The π–π dispersion coefficient between isocyanuric acid and 1,2,5-thiadiazole

Isocyanuric acid, C₃H₃N₃O₃, is the planar ring NH–C(O)–NH–C(O)–NH–C(O), numbered 1 to 6 in that order, with O7 on C2, O8 on C4 and O9 on C6. The ring atoms lie on a circle in the yz plane, with z pointing from its centre to N1 and numbers increasing from +z towards +y, and outside bonds are radial. Its bonds, and their symmetric copies, are N1–C2 = 1.39, C2–O7 = 1.21 and N–H = 1.01 Å. It is described by 12 π electrons (54 more are frozen) in 9 orbitals: π₁² π₂² π₃² π₄² π₅² π₆² of Hartree–Fock (RHF) in cc-pVDZ, and the 3 virtual π combinations closest to the STO-3G space.

1,2,5-Thiadiazole, C₂H₂N₂S, is the planar ring S–N–CH–CH–N, numbered 1 to 5 in that order. The ring atoms lie on a circle in the yz plane, with z pointing from its centre to S1 and numbers increasing from +z towards +y, and outside bonds are radial. Its bonds, and their symmetric copies, are S1–N2 = 1.66, N2–C3 = 1.31, C3–C4 = 1.44 and C–H = 1.09 Å. It is described by 6 π electrons (38 more are frozen) in 5 orbitals: π₁² π₂² π₃² of Hartree–Fock (RHF) in cc-pVDZ, and the 2 virtual π combinations closest to the STO-3G space.

Each is in the lowest totally symmetric singlet state of its Coulomb Hamiltonian, whose rounded integrals define a finite-basis problem. Let s and ω be the squared transition dipoles along an axis i and the excitation energies of isocyanuric acid, s′ and ω′ those of 1,2,5-thiadiazole along j, and X_ij = Σss′/(ω + ω′). Bound the dispersion energy −C₆/R⁶ in atomic units from moments of the two spectra. Bounds are rounded outwards. Widths are taken from the printed bounds; other table entries, intermediate steps and diagnostics use unrounded values.

As exceptions, the intervals for C₆, the geometric mean and Tang's rule come from other printed intervals. So does any percentage after “at least”, which is rounded down.

In each energy, 1/(ω + ω′) has derivatives of alternating sign. So Gauss's rule from k Lanczos steps (a₁ is the mean ω, b₁ its spread) bounds X from below, and Radau's, with one more line at the gap Δ, from above. The ground states and gaps come from untimed diagonalizations, and are then verified. Each row gives a spectrum's main excitation, its moments, and both rules as strengths at energies (π orbitals give no dipole along x):
spectrum | largest part | Δ | Σs | a₁ | b₁ | Radau, k = 1 | a₂ | Gauss, k = 2
isocyanuric acid, y/z | 34% π₆ → π₈ | 0.405 | 5.316 | 0.4259 | 0.0809 | 4.983 at 0.4050, 0.334 at 0.7387 | 0.9390 | 5.193 at 0.4135, 0.123 at 0.9515
1,2,5-thiadiazole, z | 66% π₃ → π₄ | 0.283 | 3.869 | 0.4293 | 0.127 | 1.662 at 0.2830, 2.207 at 0.5394 | 0.5385 | 2.699 at 0.3457, 1.170 at 0.6220
1,2,5-thiadiazole, y | 63% π₂ → π₄ | 0.409 | 2.472 | 0.4578 | 0.0598 | 1.484 at 0.4090, 0.988 at 0.5310 | 0.9672 | 2.439 at 0.4508, 0.033 at 0.9741

The gaps alone give X_zz ≤ 5.316×3.869/(0.405 + 0.283) ≈ 29.9, and the means give X_zz ≥ 5.316×3.869/(0.4259 + 0.4293) ≈ 24.0. The two-line Radau spectra give X_zz ≤ 4.983×1.662/0.6880 + 4.983×2.207/0.9444 + 0.334×1.662/1.0217 + 0.334×2.207/1.2781 ≈ 24.9, and the Gauss ones X_zz ≥ 5.193×2.699/0.7592 + 5.193×1.170/1.0355 + 0.123×2.699/1.2972 + 0.123×1.170/1.5735 ≈ 24.6. Averaged over orientations, C₆ = ⅔(2X_zz + 2X_zy).
k | Lanczos ms | X_zz | X_zy | C₆ | width/middle
1 | 1 | [24.05, 24.81] | [14.87, 15.04] | [51.8, 53.2] | 2.7%
2 | 3 | [24.679, 24.722] | [14.9938, 15.0006] | [52.897, 52.964] | 0.13%
3 | 4 | [24.7146, 24.7171] | [14.9991, 14.9996] | [52.9516, 52.9556] | 0.0076%

From k = 2, taking only isocyanuric acid to k = 3 closes 29% of the unrounded width, and taking only 1,2,5-thiadiazole there closes 65%.

At a fixed orientation, the pair of axes along the separation (listed first) counts four times and each transverse pair once. For example:
axes of isocyanuric acid | parallel axes of 1,2,5-thiadiazole | C₆ | k = 3
x, y, z | x, y, z | X_zy + X_zz | [39.7137, 39.7167]
x, y, z | z, x, y | X_zy | [14.9991, 14.9996]
x, y, z | y, x, z | X_zz | [24.7146, 24.7171]
z, x, y | z, x, y | X_zy + 4X_zz | [113.857, 113.868]
z, x, y | y, x, z | 4X_zy + X_zz | [84.7110, 84.7155]

With up to 14 steps, the like pairs' coefficients are C in [89.550, 89.551] (isocyanuric acid) and C′ in [31.318, 31.319] (1,2,5-thiadiazole). Their geometric mean, [52.957, 52.959], is an upper bound by Cauchy–Schwarz, and is at least 0.0026% too high. With the mean polarizabilities α in [16.953, 16.954] and α′ in [10.172, 10.173], Tang's rule 2CC′/(Cα′/α + C′α/α′) gives [52.952, 52.954], which overlaps the enclosure.